A moment bootstrap for the Kondo–Hubbard model on the tetragonal lattice of chains at n = 1

Spin-½ electrons move on an infinite three-dimensional lattice. Each site i also has a localized spin ½, labelled i′. The bond vectors, in the lattice basis, are of two types:
  α (chains): (1,0,0), with t = 1
  β (between chains): (0,1,0), (0,0,1), with t = 0.5
Each site has six bonds.

  H = −Σ_bonds t T_ij + Σ_sites [(U/2) q_i² + J_K S_i·S_i′],

with T_ij = Σ_σ (c†_iσ c_jσ + h.c.), q_i = n_i − 1 and S_i the spin at i. Here U = 2 and J_K = 3. There is n = 1 electron per site, and e is the ground-state energy per site. Which families of operators raise the lower bound on e most?

Bounds on e are rounded outwards (lower ones down, upper ones up). Gaps and percentages come from the rounded bounds.

For any operators O_a, the matrix ⟨O_a† O_b⟩ is positive semidefinite. The expectation values (moments) of a ground state averaged over the symmetries of H, particle–hole included, obey this. So the least energy of all symmetric moments that do, and that have the given density, is a lower bound, which a sum of squares certifies. Sites are named by position, so 100 is the site at (1,0,0). The equation of motion
  [c↑(111), H] = −[c↑(011) + c↑(211)] − 0.5 [c↑(101) + c↑(110) + c↑(112) + c↑(121)] + 2(n↓(111) − ½) c↑(111) + 1.5(S(111′)·σ c(111))↑
suggests which O to try, with σ the Pauli matrices.

Positive density matrices on single bonds, kept throughout, give e ≥ −3.9351. At that optimum the amplitudes g = ⟨c†_i↑ c_j↑⟩ around the unprimed orbital of a site have Σg² = 6 × 0.4175² ≈ 1.046, above Pauli's limit ⟨n↑⟩(1 − ⟨n↑⟩) = 0.500 × 0.500 ≈ 0.250. Operators are taken from windows: those of radius 0 to 2, counted in bonds, around the site 000 hold 1, 7 and 25 sites. Taking as O every c_i and c†_i in the largest window gives −3.3659. That optimum has Σg² = 6 × 0.188² ≈ 0.212. The orbital is empty, spin up, spin down or doubly occupied with probabilities 0.049, 0.451, 0.451 and 0.049, for which Cauchy–Schwarz allows 0.451(√0.049 + √0.049)² ≈ 0.088, so no state has these moments. Adding b_iσ = (2n_i,−σ − 1)c_iσ and S_i′ c_i gives −2.5812. With windows of radius 0, 1 and 2 this bound is −3.9351, −2.5945 and −2.5812.

Upper bounds come from trial states. Uncorrelated sites, filled at random so as to minimize just the on-site terms, have energy −2.25. A Fermi sea among frozen local spins (hardly any net spin) gives e ≤ −1.4120. Separate rods holding 1/2 of the bonds, in matrix-product states of bond dimension 120, give e ≤ −2.4304. A gap is the distance from a lower bound to −2.4304, relative to the energy −2.25 + 2.4304 = 0.1804 gained over the uncorrelated sites.

Each round now tries every remaining family and keeps the best. One-site operators fill the window of radius 2, and the others that of radius 1, which has 6 bonds. Here a pair i, j is a bond; a triple i, j, k is any three connected sites; l is two bonds from i. Adjoints and all spin components are included, and an index may be primed. A ground state also has ⟨[H, O]⟩ = 0, which is tried for number-conserving O of low degree whose equation needs no new moments. Each entry is the rise of the rounded lower bound, in percent of the distance 0.1508 from −2.5812 to the upper bound, and 0 stands for anything under 0.05.
family | new moments at first | round 1 | round 2 | round 3 | round 4 | round 5 | round 6
{n_i, n_i², S_i S_i′, S_i, c†_i c_j} | 228 | 0 | 0 | 0 | 0 | 0.2 | 0.1
{c_i c_i, c_i c_j} | 27 | 0 | 0 | 0 | 0 | 0 | 0
q_i c_j | 53 | 0.1 | 0.7 | 1.0 | 0.4 | kept | kept
S_i c_j | 160 | 44.8 | kept | kept | kept | kept | kept
c†_i c_j c_j | 52 | 0.1 | 0.2 | 0.3 | 0.1 | 0.3 | kept
q_i q_j | 8 | 0 | 0 | 0 | 0 | 0 | 0
{c†_i b_j, b†_i b_j} | 29 | 0 | 0 | 0 | 0 | 0 | 0
S_i b_j | 160 | 23.5 | 1.2 | 1.5 | kept | kept | kept
q_i q_j c_k | 270 | 0 | 0 | 0 | 0 | 0.1 | 0
q_i c_l | 108 | 0 | 0 | 0.1 | 0 | 0.2 | 0.2
S_i c_l | 316 | 0 | 1.2 | kept | kept | kept | kept
S_i S_l | 215 | 0 | 0.1 | 0.1 | 0.1 | 0.1 | 0.1
⟨[H, O]⟩ = 0 | 0 | no equations | 0 | 0.1 | 0 | 0.1 | 0.2
Once S_i c_j is in, the gain from S_i c_l grows from 0% to 1.2%. Once S_i c_j is in, the gain from q_i c_j grows from 0.1% to 0.7%. Most of what S_i b_j offered in round 1 is also supplied by S_i c_j.

In the ladder each row adds to those above it. The last columns are some uncertified means at one optimum. Sums and limits use their unrounded values.
added | moments | largest matrix | seconds for this solve alone | lower bound | gap | S_i·S_i′ | q_i² | T_ij on α | T_ij on β | Σg² | its Cauchy–Schwarz limit
bonds only | 48 | 10 | <0.1 | −3.9351 | 834% | −0.311 | 0.338 | 1.670 | 1.670 | 1.046 | 0.224
c_i | 54 | 25 | <0.1 | −3.3659 | 519% | −0.653 | 0.098 | 0.752 | 0.752 | 0.212 | 0.088
{b_i, S_i′ c_i} | 104 | 75 | 0.1 | −2.5812 | 84% | −0.670 | 0.063 | 0.429 | 0.207 | 0.034 | 0.059
S_i c_j | 264 | 99 | 0.4 | −2.5136 | 46% | −0.670 | 0.082 | 0.388 | 0.197 | 0.028 | 0.075
S_i c_l | 601 | 159 | 2 | −2.5118 | 45% | −0.672 | 0.081 | 0.383 | 0.194 | 0.028 | 0.074
S_i b_j | 873 | 183 | 4 | −2.5095 | 44% | −0.672 | 0.081 | 0.382 | 0.192 | 0.027 | 0.075
q_i c_j | 965 | 195 | 4 | −2.5089 | 44% | −0.673 | 0.081 | 0.380 | 0.191 | 0.027 | 0.075
c†_i c_j c_j | 1057 | 207 | 4 | −2.5084 | 43% | −0.673 | 0.081 | 0.379 | 0.190 | 0.027 | 0.075
⟨[H, O]⟩ = 0 | 1057 | 207 | 5 | −2.5081 | 43% | −0.677 | 0.079 | 0.368 | 0.189 | 0.026 | 0.073
A spin with six neighbours has Σ_j S_i·S_j ≥ −2. In the row 'bonds only', the unprimed orbital of a site holds a spin with probability 0.662, which allows −1.324, yet the sum is −2.098. The later rows respect this to 0.01 on that orbital.

From the bound −2.5081 after round 6, leaving out {b_i, S_i′ c_i} costs 0.1767; S_i c_j costs 0.0315; c_i costs 0.0096; S_i c_l costs 0.0017; q_i c_j costs 0.0010; S_i b_j costs 0.0009; c†_i c_j c_j costs 0.0007; ⟨[H, O]⟩ = 0 costs 0.0003.

The gap 0.0777 of the best bound splits among the terms of H by the difference of their uncertified means:
term | coefficient per site | mean in the bound | in the best trial state | part of the gap
S_i·S_i′ | 3 | −0.67673 | −0.70387 | −0.0814
q_i² | 1 | 0.07926 | 0.05481 | −0.0245
T_ij on α bonds | −1 | 0.36843 | 0.33552 | 0.0329
T_ij on β bonds | −1 | 0.18870 | 0.03812 | 0.1506
These approximate parts add up to 0.0776.

Result: −2.5081 ≤ e ≤ −2.4304, a gap of 43%.